Casimir inequalities for a spin-½ Heisenberg branched chain with five sites and two pendant spins per cell

Each cell n ∈ ℤ has spins aₙ, bₙ, cₙ, dₙ and fₙ of length ½ (ħ = 1), and

H = Σₙ [2 (aₙ·bₙ + aₙ·cₙ + cₙ·aₙ₊₁ + cₙ·dₙ) + 3 dₙ·fₙ].

Bound the ground-state energy per cell, e, in exact rationals by adding angular momenta.

Bounds and percentage ranges are rounded outwards (lower ends down, upper ends up), but a fraction's decimal after ≈ is rounded to the nearest. The gap and percentages come from the printed bounds.

Averaged over n, let x = ⟨aₙ·bₙ⟩, y = ⟨aₙ·cₙ + cₙ·aₙ₊₁⟩/2, z = ⟨cₙ·dₙ⟩ and u = ⟨dₙ·fₙ⟩, so that e = 2x + 4y + 2z + 3u. A block here is two groups of spins, with one coupling inside each and one between them. The pairs in a group of total length A add up to [A(A + 1) − Σs(s + 1)]/2, and groups of lengths A ≥ B have a scalar product in [−B(A + 1), AB]. A block's lowest level, averaged over its images under the lattice's symmetries, is a linear inequality on the means, and a linear program combines these.

Single bonds give x ≥ −3/4, y ≥ −3/4, z ≥ −3/4 and u ≥ −3/4, so e ≥ −3/2 − 3 − 3/2 − 9/4 = −33/4 = −8.25.

Blocks of three spins:
- a₁·(b₁ + c₁) ≥ −½×(1 + 1), so x + y ≥ −1 (the last optimum had −3/2).
- c₁·(a₁ + a₂) ≥ −½×(1 + 1), so y ≥ −1/2 (was −3/4).
- d₁·(c₁ + f₁) ≥ −½×(1 + 1), so z + u ≥ −1 (was −3/2).
Then e = 2(x + y) + 2y + 2(z + u) + u ≥ −2 − 1 − 2 − 3/4 = −23/4 = −5.75. An optimal point is x = −1/2, y = −1/2, z = −1/4, u = −3/4.

Blocks of four spins:
- a₂·(c₁ + b₂ + c₂) ≥ −½×(3/2 + 1), so x + 2y ≥ −5/4 (was −3/2).
Then e = 2(x + 2y) + 2(z + u) + u ≥ −5/2 − 2 − 3/4 = −21/4 = −5.25. An optimal point is x = −1/4, y = −1/2, z = −1/4, u = −3/4. Such blocks of five or six gain nothing in x, y, z and u alone.

All two-group blocks of up to six among seven consecutive spins (ordered a₁, b₁, c₁, d₁, f₁, a₂, …), with 21 unknowns, stay at −21/4.

From above, take products of blocks in which two groups at full length are coupled to their least total spin. The projection theorem gives the moments, and a bond between blocks has their product. Periods of 1 and 2 cells were searched.
- Single spins, repeated every cell: point a₁, d₁ up and b₁, c₁, f₁ down. Then x = −1/4, y = −1/4, z = −1/4 and u = −1/4, so e ≤ −11/4 = −2.75.
- Pairs, repeated every cell: couple d₁ with f₁ to a singlet, so that ⟨d₁·f₁⟩ = −3/4; point a₁ up and b₁, c₁ down. Then x = −1/4, y = −1/4, z = 0 and u = −3/4, so e ≤ −15/4 = −3.75.
- Up to five spins, repeated every cell: couple b₁ + c₁ (spin 1) with a₁ to total spin ½, pointing up, so that, for example, ⟨a₁·b₁⟩ = −1/2, ⟨bᶻ₁⟩ = 1/3 and ⟨aᶻ₁⟩ = −1/6; couple d₁ with f₁ to a singlet, so that ⟨d₁·f₁⟩ = −3/4. Then x = −1/2, y = (−1/2 − 1/18)/2 = −5/18, z = 0 and u = −3/4, so e ≤ −157/36 ≈ −4.3611.

Numerically, locally translation-invariant density matrices on 11 spins certify e ≥ −4.881 (0.7 s for the best cluster tried), and a matrix-product state of bond dimension 32 certifies e ≤ −4.860 (0.5 s). The gap between the rational bounds −21/4 and −157/36 is 0.889, about 18% of |e| ≈ 4.860. By the numerical bounds, the rational lower bound's own error is 41 to 44% of that gap.

The matrix-product state has x = −0.501, y = −0.335, z = −0.228 and u = −0.687 (uncertified). Its excess over −21/4 is the sum of each inequality's slack times its multiplier:

inequality | slack | multiplier | product
x + 2y ≥ −5/4 | 0.079 | 2 | 0.158
z + u ≥ −1 | 0.085 | 2 | 0.170
u ≥ −3/4 | 0.063 | 1 | 0.063

These products, from the rounded means, add up to 0.391.

With coupling J on the u bonds, e = 2x + 4y + 2z + Ju. The inequalities above give:

J | optimal x, y, z, u | e ≥
0 to 2 | −3/4, −1/4, −3/4, −1/4 | −4 − (1/4)J
2 to 8 | −1/4, −1/2, −1/4, −3/4 | −3 − (3/4)J